The one-dimensional soft-Coulomb model of H₃

Three electrons on a continuous line repel by w(r) = 1/√(r² + 0.25), in atomic units. Fixed nuclei of charges 1, 1 and 1 at x = −2, 0 and 2 attract each with v(x) = −1/√((x + 2)² + 0.25) − 1/√(x² + 0.25) − 1/√((x − 2)² + 0.25). E is the lowest doublet, and E′ the lowest quartet. Nuclear repulsion is not included.

Bounds, including those on v and orbital energies, are rounded outwards (lower ones down, upper ones up). Gaps come from the printed numbers.

Cutting the line at ±10 with Neumann conditions can only lower E, and v ≥ −0.308 outside. With one, two or three electrons out there, their repulsion dropped and the rest bounded as below, the energy is at least −3.970 − 0.308 = −4.278, −2.351 − 2 × 0.308 = −2.967 or −3 × 0.308 = −0.924. So a lower bound for |x| < 10 holds on the whole line, up to −4.278.

At the nuclei, v(0) = −1/√4.25 − 2 − 1/√4.25 = −2.970 and v(2) = −1/√16.25 − 1/√4.25 − 2 = −2.733. Inside the cuts, orbitals 1 to 5 have energies of at least −2.351, −1.966, −1.585, −0.876, −0.625. Dropping w gives E ≥ −2 × 2.351 − 1.966 = −6.668.

A preliminary trial state gives E ≤ −4.85. Bazley's inequality w ≥ P[P(w + c)⁻¹P]⁻¹P − c holds for any projection P and shift c > 0. If P keeps the orbital products with energy under the cutoff −4.85 + 3c, all others stay at or above −4.85, and a finite matrix gives the bound. Projected singly, the pairs in the orbitals (1,1,2), even or odd under exchange, would trade means for harmonic means:
pair | number | ⟨w⟩ | 1/⟨1/(w + 0.15)⟩ − 0.15
(1,1) even | 1 | 0.984 | 0.747
(1,2) odd | 1.5 | 0.708 − 0.245 ≈ 0.463 | 0.402
(1,2) even | 0.5 | 0.708 + 0.245 ≈ 0.953 | 0.736
First order is about −6.668 + 0.984 + 1.5 × 0.463 + 0.5 × 0.953 ≈ −4.513. The cutoff −4.4 keeps 36 doublets and gives −4.891. The best trial state's main configurations in the first eight orbitals have these uncertified weights.
orbitals | energy | in that matrix's lowest state | in the best trial state
(1,1,2) | −2 × 2.351 − 1.966 = −6.668 | 0.7519 | 0.7158
(1,2,3) | −2.351 − 1.966 − 1.585 = −5.902 | 0.1828 | 0.1966
(1,1,4) | −2 × 2.351 − 0.876 = −5.578 | 0.0352 | 0.0407
(2,3,3) | −1.966 − 2 × 1.585 = −5.136 | 0.0192 | 0.0226
(1,3,4) | −2.351 − 1.585 − 0.876 = −4.812 | 0.0047 | 0.0076
(1,2,5) | −2.351 − 1.966 − 0.625 = −4.942 | 0.0033 | 0.0044
(2,2,4) | −2 × 1.966 − 0.876 = −4.808 | 0.0016 | 0.0024
all others | – | 0.0013 | 0.0099

Rayleigh–Ritz with walls at ±10 gives upper bounds, and gaps are relative to w's effect, 1.81.
c | cutoff | Neumann states | lower | upper | gap | time
0.15 | −4.4 | 36 | −4.891 | −4.835 | 3.1% | 30 ms
0.5 | −3.35 | 102 | −4.871 | −4.851 | 1.1% | 50 ms
1 | −1.85 | 336 | −4.8638 | −4.8568 | 0.39% | 80 ms
2 | 1.15 | 1360 | −4.8602 | −4.8582 | 0.11% | 0.90 s
So −4.8602 ≤ E ≤ −4.8582. Removing electrons in turn (the least spin is lowest, by Lieb–Mattis) leaves H₃⁺ in [−3.96971, −3.96969], costing 0.88849 to 0.89051, then H₃²⁺ in [−2.35078, −2.35077], costing 1.61891 to 1.61894.

The same method encloses the other state.
state | bound without w (inside the cuts) | main orbitals and weight | lower | upper | minus E
lowest quartet | −5.902 | (1,2,3), 93% | −4.58948 | −4.58899 | [0.26872, 0.27121]

Moving the three nuclei gives:
spacings | nuclear repulsion | that plus E | E′ − E
1, 1 | 2w(1) + w(2) = 2.2739 | [−3.753, −3.741] | [0.9289, 0.9479]
1.5, 1.5 | 2w(1.5) + w(3) = 1.5937 | [−3.7480, −3.7413] | [0.5524, 0.5616]
2, 2 | 2w(2) + w(4) = 1.21821 | [−3.6420, −3.6399] | [0.26872, 0.27121]
2.5, 2.5 | 2w(2.5) + w(5) = 0.9835 | [−3.5696, −3.5666] | [0.1071, 0.1113]
3.5, 3.5 | 2w(3.5) + w(7) = 0.7082 | [−3.52753, −3.52720] | [0.01216, 0.01292]